Weighted clusters for the mixed-spin (1/2, 1) XY model on the two-sublattice square-octagon lattice, J = (0.5, 1), Δ = 0

Spins 1/2 (A sites) and 1 (B sites) sit on the infinite square-octagon lattice (4.8²). Its 2D cell has eight sites (A1 to A4, B1 to B4), and B3(0,−1) is B3 shifted by (0,−1) cells. Each cell's twelve bonds form two symmetry classes:
class 1, J₁ = 0.5: A1–B3, A1–B4, A2–B1, A2–B2, A3–B1, A3–B2, A4–B3, A4–B4 (making squares)
class 2, J₂ = 1: A1–B1, A2–B3(0,−1), A3–B4(−1,0), A4–B2(1,1) (making dimers)
H = Σ J (SˣᵢSˣⱼ + SʸᵢSʸⱼ + Δ SᶻᵢSᶻⱼ) counts each bond once, with Δ = 0 and ħ = 1. Bound the ground-state energy per site, e.

Bounds are rounded outwards (lower ones down, upper ones up), and the levels in the term-by-term sum down. Unless stated otherwise, gaps and percentages come from the printed numbers.

Let t₁, t₂ be the means of ⟨SˣSˣ + SʸSʸ⟩ over each class and z₁, z₂ those of ⟨SᶻSᶻ⟩ over each class. Then e = 0.5 t₁ + 0.5 t₂. One bond splits by its total Sᶻ, with levels ±√0.125, 0 in class 1; ±√0.5, 0 in class 2. Term by term, e ≥ −0.3536 − (1/2) × 0.7072 = −0.7072.

Any state bounds e from above. These repeat a unit along the given cell vectors, perhaps with commuting or disjoint gates on top, so that interval arithmetic can evaluate them on the infinite lattice.
optimized unit | repeated by | e ≤
eight unentangled spins | (1,0) (0,1) | −0.5 + 10⁻⁶
eight spins with 12 commuting gates exp(−iθSᶻSᶻ), one a bond, in local axes | (1,0) (0,1) | −0.5432
two 12-site clusters | (1,0) (0,3) | −0.5417
two 12-site clusters joined by two 4-site and four 3-site gates | (1,0) (0,3) | −0.5472

For Anderson's cluster bound, spread one cell's total couplings, 4 for t₁, 4 for t₂, 0 for z₁ and 0 for z₂, over the matching terms in a cluster, to make an operator W. Averaged over its symmetry copies, ⟨W⟩ = 8e in the ground state, so e ≥ λ/8 for its lowest eigenvalue λ. The weights can be tuned, and other terms added with weights that cancel over equivalent places, since neither changes that average. These are six of 44 clusters tried with tuned weights, each the best trade-off of bound and simplicity in its size range, except IV, picked as a weaker contrast:
I, a class-1 bond with one of its four neighbours: A1, B3, B1
II, a class-1 bond with three of its four neighbours: A1, B3, B4, A2(0,1), B1
III, a class-1 bond with its four neighbours and one further site: A1, B3, A4, B4, A2(0,1), B1, B2(0,1)
IV, an octagon: A1, B1, A2, B3(0,−1), A4(0,−1), B2(1,0), A3(1,0), B4
V, a class-1 bond with its four neighbours and three further sites: A1, B3, A4, B4, A2(0,1), B1, A3(1,0), B2(0,1), B2(1,1)
VI, a class-1 square with its four neighbours and four further sites: A1, B3, A4, B4, A2(0,1), A3(1,0), B1, B2(1,1), A2, A3, A2(1,1), A3(1,1)

The table has certified lower bounds on e, with the number of free weights in brackets. The gap is from a row's best bound to the best trial state's energy, relative to that energy's magnitude, 0.5472.
cluster | sites | bonds by class | equal weights | tuned weights | added one- and two-site terms | added three-site terms | gap | seconds
I | 3 | 1+1 | −0.6124 | none free | −0.6124 (1) | not run | 12% | <0.1
II | 5 | 2+2 | −0.5964 | −0.5827 (4) | −0.5811 (9) | −0.5801 (17) | 6.0% | 0.3
III | 7 | 5+2 | −0.5866 | −0.5727 (10) | −0.5703 (21) | −0.5702 (47) | 4.2% | 2
IV | 8 | 4+4 | −0.5870 | none free | none free | none free | 7.3% | 0.1
V | 9 | 5+4 | −0.5737 | −0.5668 (14) | −0.5652 (46) | −0.5652 (168) | 3.3% | 46
VI | 12 | 8+4 | −0.5903 | −0.5652 (4) | −0.5632 (9) | not run | 2.9% | 7
On VI, tuned weights close 58% of the gap from −0.5903 and added one- and two-site terms 4.6%. The 7 sites of III beat the 8 of IV by 0.0168.

Number the sites of V from 1 to 9. Each row's terms share its weight evenly.
for | terms | equal weight | mean in a ground state of that W | tuned weight
t₁ | 1–2 | 0.8 | −0.523 | 1.1
t₁ | 1–4 | 0.8 | −0.509 | 0.8
t₁ | 2–3 | 0.8 | −0.523 | 1.1
t₁ | 3–4 | 0.8 | −0.509 | 0.9
t₁ | 5–8 | 0.8 | −0.614 | 0.1
t₂ | 1–6 | 1 | −0.607 | 1
t₂ | 2–5 | 1 | −0.572 | 1.6
t₂ | 3–9 | 1 | −0.607 | 1
t₂ | 4–7 | 1 | −0.660 | 0.4
z₁ | 1–2 | 0 | −0.061 | −0.1
z₁ | 1–4 | 0 | −0.059 | 0
z₁ | 2–3 | 0 | −0.061 | −0.2
z₁ | 3–4 | 0 | −0.059 | 0
z₁ | 5–8 | 0 | −0.127 | 0.3
z₂ | 1–6 | 0 | −0.115 | 0.3
z₂ | 2–5 | 0 | −0.105 | −0.7
z₂ | 3–9 | 0 | −0.115 | 0.4
z₂ | 4–7 | 0 | −0.184 | 0
Equal weights let t₁ be −0.614 on 5–8 but −0.509 on the equivalent 3–4. Tuning gives these two terms the weights 0.10 and 0.90, and both means become −0.521 in a mixture of the tuned W's lowest states. For total Sᶻ = 0, 1, 2, 3, 4, W's lowest levels are −4.5348, −4.5270, −4.4344, −4.1941, −3.7516, and no other sector goes below the least of them. With these rounded weights, interval Cholesky factorization proves W ≥ −4.5348, so e ≥ −0.5669. The table's −0.5668 comes from a separate certificate, with the weights tuned to seven decimals.

That optimum still tells apart operators that the lattice makes equivalent. Added terms equalize the sets (a) and (b) in turn, each the best of up to four tried, using eight of the 32 further free weights.
set | added terms | mean just before its turn | weight
(a) | SˣSˣ + SʸSʸ on 2–6 | 1.016 | −0.02
(a) | SˣSˣ + SʸSʸ on 2–8 | 0.965 | −0.19
(a) | SˣSˣ + SʸSʸ on 2–9 | 1.016 | −0.02
(a) | SˣSˣ + SʸSʸ on 4–6 | 1.034 | 0.11
(a) | SˣSˣ + SʸSʸ on 4–9 | 1.034 | 0.12
(b) | (Sᶻ₂)² | 0.471 | 0.27
(b) | (Sᶻ₄)² | 0.460 | 0.04
(b) | (Sᶻ₆)² | 0.438 | −0.14
(b) | (Sᶻ₈)² | 0.433 | −0.03
(b) | (Sᶻ₉)² | 0.438 | −0.14
The 18 earlier weights are now 1.11, 0.96, 1.12, 0.98, −0.17, 1.74, 0.3, 1.74, 0.22, −0.01, −0.06, −0.02, −0.08, 0.17, −0.3, 0.46, −0.28, 0.12. With this rounding, W ≥ −4.5225, so e ≥ −0.5654, a gain of 0.0015. With unrounded weights, the two steps bring 57% and 43% of the gain. The table's −0.5652 comes from a separate certificate, with all 46 free weights tuned to seven decimals.

The best lower bound is the table's entry for VI with added one- and two-site terms, whose certificate isn't printed. So −0.5632 ≤ e ≤ −0.5472, which is 0.0472 to 0.0632 below the unentangled state's −0.5. Quantum Monte Carlo on 800 sites at temperature 1/20 gives an uncertified −0.5501 ± 0.0002, 82% of the way from the lower bound to the upper.
uncertified mean | optimum of cluster VI | best trial state | difference × coefficient in e
t₁ | −0.5160 | −0.4928 | 0.0116
t₂ | −0.6102 | −0.6018 | 0.0042
z₁ | −0.0544 | −0.0438 | 0.0000
z₂ | −0.1249 | −0.1199 | 0.0000
The last column adds up to 0.0158, which differs from cluster VI's gap of 0.0160 owing to rounding.

Retuning cluster V, without added terms, at other values of Δ gives these bounds, beside its uncertified means:
Δ | e ≥ | t₁ | t₂ | z₁ | z₂
−0.6 | −0.5204 | −0.54 | −0.58 | −0.05 | −0.08
−0.4 | −0.5340 | −0.54 | −0.59 | −0.05 | −0.09
−0.2 | −0.5495 | −0.53 | −0.60 | −0.05 | −0.11
0.2 | −0.5859 | −0.51 | −0.62 | −0.06 | −0.14
0.4 | −0.6067 | −0.50 | −0.63 | −0.07 | −0.15
0.8 | −0.6538 | −0.47 | −0.63 | −0.08 | −0.18
Used as a trial state at another Δ, the original ground state has energy e + (0.5 z₁ + 0.5 z₂)(Δ), which can't be below that row's bound. Since e ≤ −0.5472, Δ = 0.8 gives 0.5 z₁ + 0.5 z₂ ≥ (−0.6538 + 0.5472)/0.8 ≥ −0.134 and Δ = −0.6 gives 0.5 z₁ + 0.5 z₂ ≤ (−0.5204 + 0.5472)/(−0.6) ≤ −0.044.